# Anderson's bound from overlapping clusters, with boundary terms: 5 electrons in 4 orbitals of Cl···H···AlH₂ with H1 1.32 Å from Cl and 2.25 Å from Al

The reacting complex Cl···H···AlH₂, with H1 1.32 Å from Cl and 2.25 Å from Al, in a straight line. We keep 5 electrons in 4 atom-centred combinations of ROHF/6-31G orbitals of the doublet, and freeze the other 28. They are 1 = s(H1), 2 = sp(Cl→H1), 3 = p(Cl), 4 = sp(Al). Only the Coulomb integrals (pp|qq) and the larger exchange integrals (pq|pq) are kept, and the mean field of the others is included in h. Off-diagonal elements of h that are smaller than 40 millihartree are dropped.

H = Σ h_pq E_pq + ½ Σ (pq|rs) (E_pq E_rs − δ_qr E_ps), where E_pq = a†_p↑ a_q↑ + a†_p↓ a_q↓. It is defined by these rounded integrals, in units of 10 millihartree, with h_pq = h_qp and (pq|rs) = (qp|rs) = (rs|pq). Any others are zero.
h11 = −195, h22 = −224, h33 = −202, h44 = −110, h12 = −33, h14 = −16
(11|11) = 84, (11|22) = 43, (11|33) = 33, (11|44) = 30, (22|22) = 64, (22|33) = 50, (22|44) = 19, (33|33) = 52, (33|44) = 17, (44|44) = 38
(23|23) = 4

Proved bounds are rounded outwards, and the gaps between them come from the printed numbers. Means, estimates and other approximate numbers below are rounded one at a time, so a list of them can miss its exact total in the last digit, and one that shows as zero may just be small. The bounds and gains that are used to compare choices come from unrounded coefficients, so a proof with rounded ones can differ from them. Choices that are combined are tuned again together, so their gains do not simply add.

The aim is to bound the lowest energy E of 5 electrons from below. If H is a sum of terms H_c on small clusters, and each has the lowest level e_c, then every H_c − e_c is a sum of squares, and E ≥ Σ e_c. Let z1 = E_11 − 1 be the excess of electrons in orbital 1, S1 its spin, T12 = E_12 + E_21 a hop and P12 = (E_12² + E_21²)/2 a pair hop, and so on.

## A trial state

For an upper bound use a Gutzwiller state ψ. Start from the determinant with these molecular orbitals, given as unnormalized combinations of orbitals 1 to 4:
two electrons in each of (15, 20, 0, 6) and (0, 0, 1, 0)
one up electron in (3, −8, 0, 20)
Expand it in occupations of the original orbitals, and multiply each term by g_p for every doubly occupied p, with g = (0.9, 0.75, 1, 0.65).
Summing exactly over its determinants gives ⟨z⟩ ≈ (−0.18, 0.24, 1.00, −0.06) and E ≤ −652.86.

## Making H short-ranged

Choose a few clusters so that every hop and exchange integral lies in one, preferring those whose couplings are strong and share an orbital: A = {1, 2, 3} and B = {1, 2, 4}. We allow at most four clusters of three orbitals, and stop sooner if an extra one would add little in that respect.
In terms of the z, H has the constant −541, the linear terms −47 z1 − 82 z2 − 78 z3 − 25 z4, and the repulsion ½ Σ J_pq z_p z_q, with J_pq = (pp|qq) − ½ (pq|pq) for p ≠ q and J_pp = (pp|pp). An exchange integral also contributes (pq|pq)(P_pq − 2 S_p·S_q). The repulsion reaches beyond the clusters, so split it into a part that fits inside them and a long-ranged part W(z) that is a sum of squares when the charges add up to zero. The more is kept inside, the less is lost with W. Tuned numerically for clusters that share each term equally, and rounded, the part inside is
12.6 z1² − 4.9 z2² + 22 z4² − 23.1 z1 z2 − 15.5 z1 z3 + 3.7 z1 z4 − 8.9 z2 z3 − 14.8 z2 z4
Exact elimination shows that the rest, W, is nonnegative for charges that add up to zero. So W(z − m) ≥ 0 for m = (−0.2, 0.2, 1, 0), which is near ⟨z⟩ and has the same sum as z. Dropping that square leaves W(z) − W(z − m), which has at most a constant and terms that are linear in z. Since Σ z = 1, we can also take a tuned chemical potential μ = −15.8 from every linear term and put it in the constant, which matters because the number of electrons in a cluster is not fixed. Then
H ≥ −584.488 + 18.76 z1 − 7.76 z2 − 8.52 z3 + 9.3 z4 + 12.6 z1² − 4.9 z2² + 22 z4² − 23.1 z1 z2 − 15.5 z1 z3 + 3.7 z1 z4 − 8.9 z2 z3 − 14.8 z2 z4 − 33 T12 − 16 T14 − 8 S2·S3 + 4 P23

## Equal shares

Divide each term about equally among the clusters that contain it:
HA = 9.4 z1 − 3.9 z2 − 8.52 z3 + 6.3 z1² − 2.5 z2² − 11.6 z1 z2 − 16.5 T12 − 15.5 z1 z3 − 8.9 z2 z3 − 8 S2·S3 + 4 P23
HB = 9.36 z1 − 3.86 z2 + 9.3 z4 + 6.3 z1² − 2.4 z2² + 22 z4² − 11.5 z1 z2 − 16.5 T12 + 3.7 z1 z4 − 16 T14 − 14.8 z2 z4

| cluster | lowest level, rounded down, with its three best numbers of electrons |
| --- | --- |
| A | −35.16 with 4 (singlet); −34.3 with 5 (doublet); −35.22 with 6 (singlet) |
| B | −35.82 with 2 (singlet); −35.81 with 3 (doublet); −35.75 with 4 (singlet) |

So E ≥ −584.488 − 35.22 − 35.82 = −655.528.

## Where the clusters disagree

The bound can be low because we dropped a square, or because the separate ground states of the clusters fail to fit together into one state of all the electrons. To fit, they must at least agree about the orbitals that they share. We compare seven types of operator on those orbitals: charges, squared charges, products of charges, hops, spin couplings, pair hops and hops times charges, by which we mean (z_p + z_q) T_pq. Here are the means in those ground states, for up to three operators of each type, on which they differ most.

| operator | in each cluster | in ψ |
| --- | --- | --- |
| z1 | 1.00 in A, −0.16 in B | −0.18 |
| z2 | 1.00 in A, −0.52 in B | 0.24 |
| z1² | 1.00 in A, 0.47 in B | 0.44 |
| z2² | 1.00 in A, 0.56 in B | 0.44 |
| z1 z2 | 1.00 in A, −0.14 in B | −0.38 |
| T12 | 0.00 in A, 1.24 in B | 1.79 |
| S1·S2 | 0.00 in A, −0.14 in B | −0.37 |
| P12 | 0.00 in A, 0.11 in B | 0.33 |
| (z1 + z2) T12 | 0.00 in A, −0.59 in B | 0.06 |

Adding x times an operator to one cluster and taking it from another leaves the sum unchanged. To first order it raises the bound by x times the difference of the means, so it should be added where its mean is larger. But that holds only until another level of a cluster becomes its lowest, which can be almost at once, as tuning μ tends to leave two levels nearly tied. So the means are only a guide. Even operators that aren't in H can be moved.

Here is the bound when some types of operator may be moved in the best way, with μ and the split of the repulsion tuned again each time (computed, not proved). With exactly equal shares it is about −655.38, and all the types together would give about −652.97. To find which of them matter, add them one at a time, best first. Stop at four, or once all the rest would gain less than 1 millihartree or 8% of the remaining gap to the upper bound. Besides rounding, two things can make a proof fall short of these bounds: its tuning favours small coefficients, and leaves W a safety margin.

Alone: charges, −654.72; squared charges, −655.15; products of charges, −655.28; hops, −654.14; spin couplings, −654.54; pair hops, −654.94; hops times charges, −655.32. Take the hops.

Adding next: charges, −653.93; squared charges, −652.98; products of charges, −653.23; spin couplings, −653.17; pair hops, −653.79; hops times charges, −654.14. Take the squared charges.

## A second bound

Tuned again for that choice, and rounded, the part inside is
18.2 z1² + 12.8 z2² + 15.2 z3² + 12.8 z4² − 1.6 z1 z3 + 18 z2 z3 − 6.4 z2 z4
Exact elimination shows that the new W is also nonnegative for charges that add up to zero. With the same m, and μ = −16.5,
H ≥ −567.38 + 3.18 z1 − 36.42 z2 − 40.82 z3 + 7.58 z4 + 18.2 z1² + 12.8 z2² + 15.2 z3² + 12.8 z4² − 1.6 z1 z3 + 18 z2 z3 − 6.4 z2 z4 − 33 T12 − 16 T14 − 8 S2·S3 + 4 P23

Letting the hops and squared charges move, and rounding, gives
HA = 1.6 z1 − 18.2 z2 − 40.82 z3 + 0.2 z2² + 15.2 z3² − 1.6 z1 z3 + 18 z2 z3 − 8 S2·S3 + 4 P23
HB = 1.58 z1 − 18.22 z2 + 7.58 z4 + 18.2 z1² + 12.6 z2² + 12.8 z4² − 33 T12 − 16 T14 − 6.4 z2 z4

| cluster | lowest level, rounded down, with its three best numbers of electrons |
| --- | --- |
| A | −25.62 with 3 (doublet); −25.62 with 4 (singlet); −25.62 with 6 (singlet) |
| B | −53.5 with 2 (singlet); −60 with 3 (doublet); −52.26 with 4 (singlet) |

So E ≥ −567.38 − 25.62 − 60 = −653.

The lower bound is at most 0.14 below the upper bound. Evaluating each nonnegative part in ψ shows where that slack lies.

| part | slack |
| --- | --- |
| the dropped square W(z − m) | 0.00 |
| cluster A, above its lowest level | 0.04 |
| cluster B, above its lowest level | 0.09 |
| rounding of the total and of the rows above | 0.01 |

## Result

So −653.00 ≤ E ≤ −652.86 is proved for this Hamiltonian. The window is 0.14 wide (about 1.4 millihartree). Diagonalizing in floating point gives E ≈ −652.97, which isn't part of the proof.